Anticommuting sets for the transverse-field Ising model on a trigonal bipyramid

Each site has a spin ½ with Pauli matrices X, Y, Z, and a string is a product of these. Enclose the lowest eigenvalue E₀ of
  (a) H = Z₁Z₂ + Z₁Z₃ + Z₁Z₄ + Z₁Z₅ + Z₂Z₃ + Z₂Z₄ + Z₂Z₅ + Z₃Z₄ + Z₃Z₅ − 5X₁ − 5X₂ − 5X₃ − 5X₄ − 5X₅
  (b) H = −3Z₁Z₂ − 3Z₁Z₃ − 3Z₁Z₄ − 3Z₁Z₅ − 3Z₂Z₃ − 3Z₂Z₄ − 3Z₂Z₅ − 3Z₃Z₄ − 3Z₃Z₅ − 2X₁ − 2X₂ − 2X₃ − 3X₄ − 3X₅

Bounds are rounded outwards (lower ones down, upper ones up). Percentages come from the rounded numbers as printed.

(a) Giving each term its own lowest eigenvalue, E₀ ≥ −34. These terms anticommute:
  Z₁Z₂ with X₁, X₂
  Z₁Z₃ with X₁, X₃
  Z₁Z₄ with X₁, X₄
  Z₁Z₅ with X₁, X₅
  Z₂Z₃ with X₂, X₃
  Z₂Z₄ with X₂, X₄
  Z₂Z₅ with X₂, X₅
  Z₃Z₄ with X₃, X₄
  Z₃Z₅ with X₃, X₅
A sum Σ aP of mutually anticommuting strings squares to Σ a², so it is at least −√(Σ a²). Splitting the terms into such groups,
  −5X₁ + Z₁Z₂ ≥ −√(25 + 1) = −√26
  −5X₂ + Z₂Z₃ ≥ −√(25 + 1) = −√26
  −5X₃ + Z₁Z₃ ≥ −√(25 + 1) = −√26
  −5X₄ + Z₁Z₄ ≥ −√(25 + 1) = −√26
  −5X₅ + Z₁Z₅ ≥ −√(25 + 1) = −√26
  Z₂Z₄ + Z₃Z₄ + Z₂Z₅ + Z₃Z₅ ≥ −4 (term by term)
and E₀ ≥ −4 − 5√26 ≥ −29.4951.

Putting a = ⟨P⟩ gives Σ⟨P⟩² ≤ 1 on any such set. These inequalities can be added with weights, even where the sets overlap. The weighted sets
  5 × {Z₁Z₂, X₁}
  4 × {Z₁Z₃, X₁}
  1 × {Z₁Z₃, X₃}
  5 × {Z₂Z₃, X₂}
  5 × {Z₁Z₄, X₄}
  3 × {Z₂Z₄, X₂}
  2 × {Z₂Z₄, X₄}
  3 × {Z₃Z₄, X₃}
  2 × {Z₃Z₄, X₄}
  5 × {Z₁Z₅, X₅}
  1 × {Z₂Z₅, X₂}
  4 × {Z₂Z₅, X₅}
  5 × {Z₃Z₅, X₃}
add up to 5⟨Z₁Z₂⟩² + 5⟨Z₁Z₃⟩² + 5⟨Z₁Z₄⟩² + 5⟨Z₁Z₅⟩² + 5⟨Z₂Z₃⟩² + 5⟨Z₂Z₄⟩² + 5⟨Z₂Z₅⟩² + 5⟨Z₃Z₄⟩² + 5⟨Z₃Z₅⟩² + 9⟨X₁⟩² + 9⟨X₂⟩² + 9⟨X₃⟩² + 9⟨X₄⟩² + 9⟨X₅⟩² ≤ 45. By Cauchy–Schwarz, with each squared coupling divided by its coefficient in that sum,
  ⟨H⟩² ≤ 45·(1/5 + 1/5 + 1/5 + 1/5 + 1/5 + 1/5 + 1/5 + 1/5 + 1/5 + 25/9 + 25/9 + 25/9 + 25/9 + 25/9) = 706,
so E₀ ≥ −√706 ≥ −26.5707.

For an upper bound, take these blocks side by side (unnormalized, with Z = 1 on ↑):
  |↑↑⟩ + |↑↓⟩ + |↓↑⟩ + |↓↓⟩ on sites 1 and 5, with ⟨X₁⟩ = ⟨X₅⟩ = 1, ⟨Z₁⟩ = ⟨Z₅⟩ = ⟨Z₁Z₅⟩ = 0
  4|↑↑↑⟩ + 5|↑↑↓⟩ + 5|↑↓↑⟩ + 5|↑↓↓⟩ + 5|↓↑↑⟩ + 5|↓↑↓⟩ + 5|↓↓↑⟩ + 4|↓↓↓⟩ on sites 2, 3 and 4, with ⟨X₂⟩ = ⟨X₃⟩ = ⟨X₄⟩ = 90/91, ⟨Z₂⟩ = ⟨Z₃⟩ = ⟨Z₄⟩ = 0, ⟨Z₂Z₃⟩ = ⟨Z₂Z₄⟩ = ⟨Z₃Z₄⟩ = −9/91
A term's mean is the product of its parts' means in the blocks. This gives ⟨H⟩ = −9/91 − 9/91 − 9/91 − 5 − 5·(90/91) − 5·(90/91) − 5·(90/91) − 5 = −2287/91 ≤ −25.1318.

Hence −26.5707 ≤ E₀ ≤ −25.1318, a gap of 5.7% of the trial energy's depth below the spectrum's mean (at 0). Numerically (uncertified) E₀ ≈ −25.3675, so the lower bound has 84% of the slack. In the numerical ground state the sets have Σ⟨P⟩² ≈ 0.98, 0.98, 0.98, 0.98, 0.98, 0.98, 0.98, 0.98, 0.98, 0.98, 0.98, 0.98, 0.98. Equality in the bound would need, among other things, ⟨Z₁Z₂⟩ ≈ −0.34, ⟨Z₁Z₃⟩ ≈ −0.34 and ⟨Z₂Z₃⟩ ≈ −0.34, where that state has −0.07, −0.07 and −0.07.

(b) Term by term, E₀ ≥ −39. Grouping the terms,
  −2X₁ − 3Z₁Z₂ ≥ −√(4 + 9) = −√13
  −2X₂ − 3Z₂Z₃ ≥ −√(4 + 9) = −√13
  −2X₃ − 3Z₁Z₃ ≥ −√(4 + 9) = −√13
  −3X₄ − 3Z₁Z₄ ≥ −√(9 + 9) = −3√2
  −3X₅ − 3Z₁Z₅ ≥ −√(9 + 9) = −3√2
  −3Z₂Z₄ − 3Z₃Z₄ − 3Z₂Z₅ − 3Z₃Z₅ ≥ −12 (term by term)
and E₀ ≥ −12 − 6√2 − 3√13 ≥ −31.3020.

The weighted sets
  2 × {Z₁Z₂, X₁}
  1 × {Z₁Z₃, X₁}
  1 × {Z₁Z₃, X₃}
  2 × {Z₂Z₃, X₂}
  2 × {Z₁Z₄, X₄}
  1 × {Z₂Z₄, X₂}
  1 × {Z₂Z₄, X₄}
  2 × {Z₃Z₄, X₄}
  2 × {Z₁Z₅, X₅}
  2 × {Z₂Z₅, X₅}
  2 × {Z₃Z₅, X₃}
add up to 2⟨Z₁Z₂⟩² + 2⟨Z₁Z₃⟩² + 2⟨Z₁Z₄⟩² + 2⟨Z₁Z₅⟩² + 2⟨Z₂Z₃⟩² + 2⟨Z₂Z₄⟩² + 2⟨Z₂Z₅⟩² + 2⟨Z₃Z₄⟩² + 2⟨Z₃Z₅⟩² + 3⟨X₁⟩² + 3⟨X₂⟩² + 3⟨X₃⟩² + 5⟨X₄⟩² + 4⟨X₅⟩² ≤ 18. By Cauchy–Schwarz,
  ⟨H⟩² ≤ 18·(9/2 + 9/2 + 9/2 + 9/2 + 9/2 + 9/2 + 9/2 + 9/2 + 9/2 + 4/3 + 4/3 + 4/3 + 9/5 + 9/4) = 8739/10,
so E₀ ≥ −29.5618.

For an upper bound, take these blocks side by side:
  |↑↓↓⟩ + |↓↑↓⟩ + |↓↓↑⟩ + 7|↓↓↓⟩ on sites 1, 2 and 3, with ⟨X₁⟩ = ⟨X₂⟩ = ⟨X₃⟩ = 7/26, ⟨Z₁⟩ = ⟨Z₂⟩ = ⟨Z₃⟩ = −25/26, ⟨Z₁Z₂⟩ = ⟨Z₁Z₃⟩ = ⟨Z₂Z₃⟩ = 12/13
  |↑⟩ + 6|↓⟩ on site 4, with ⟨X₄⟩ = 12/37, ⟨Z₄⟩ = −35/37
  |↑⟩ + 6|↓⟩ on site 5, with ⟨X₅⟩ = 12/37, ⟨Z₅⟩ = −35/37
This gives ⟨H⟩ = −3·(12/13) − 3·(12/13) − 3·(−25/26)·(−35/37) − 3·(−25/26)·(−35/37) − 3·(12/13) − 3·(−25/26)·(−35/37) − 3·(−25/26)·(−35/37) − 3·(−25/26)·(−35/37) − 3·(−25/26)·(−35/37) − 2·(7/26) − 2·(7/26) − 2·(7/26) − 3·(12/37) − 3·(12/37) ≤ −28.2411.

Hence −29.5618 ≤ E₀ ≤ −28.2411, a gap of 4.7% of the trial energy's depth below the spectrum's mean (at 0). Numerically E₀ ≈ −28.5080, so the lower bound has 80% of the slack. In the ground state the sets have Σ⟨P⟩² ≈ 0.97, 0.97, 0.97, 0.97, 0.97, 0.90, 0.97, 0.97, 0.97, 0.97, 0.90. Equality in the bound would need, among other things, ⟨X₁⟩ ≈ 0.41, ⟨X₂⟩ ≈ 0.41 and ⟨X₃⟩ ≈ 0.41, where that state has 0.18, 0.18 and 0.18.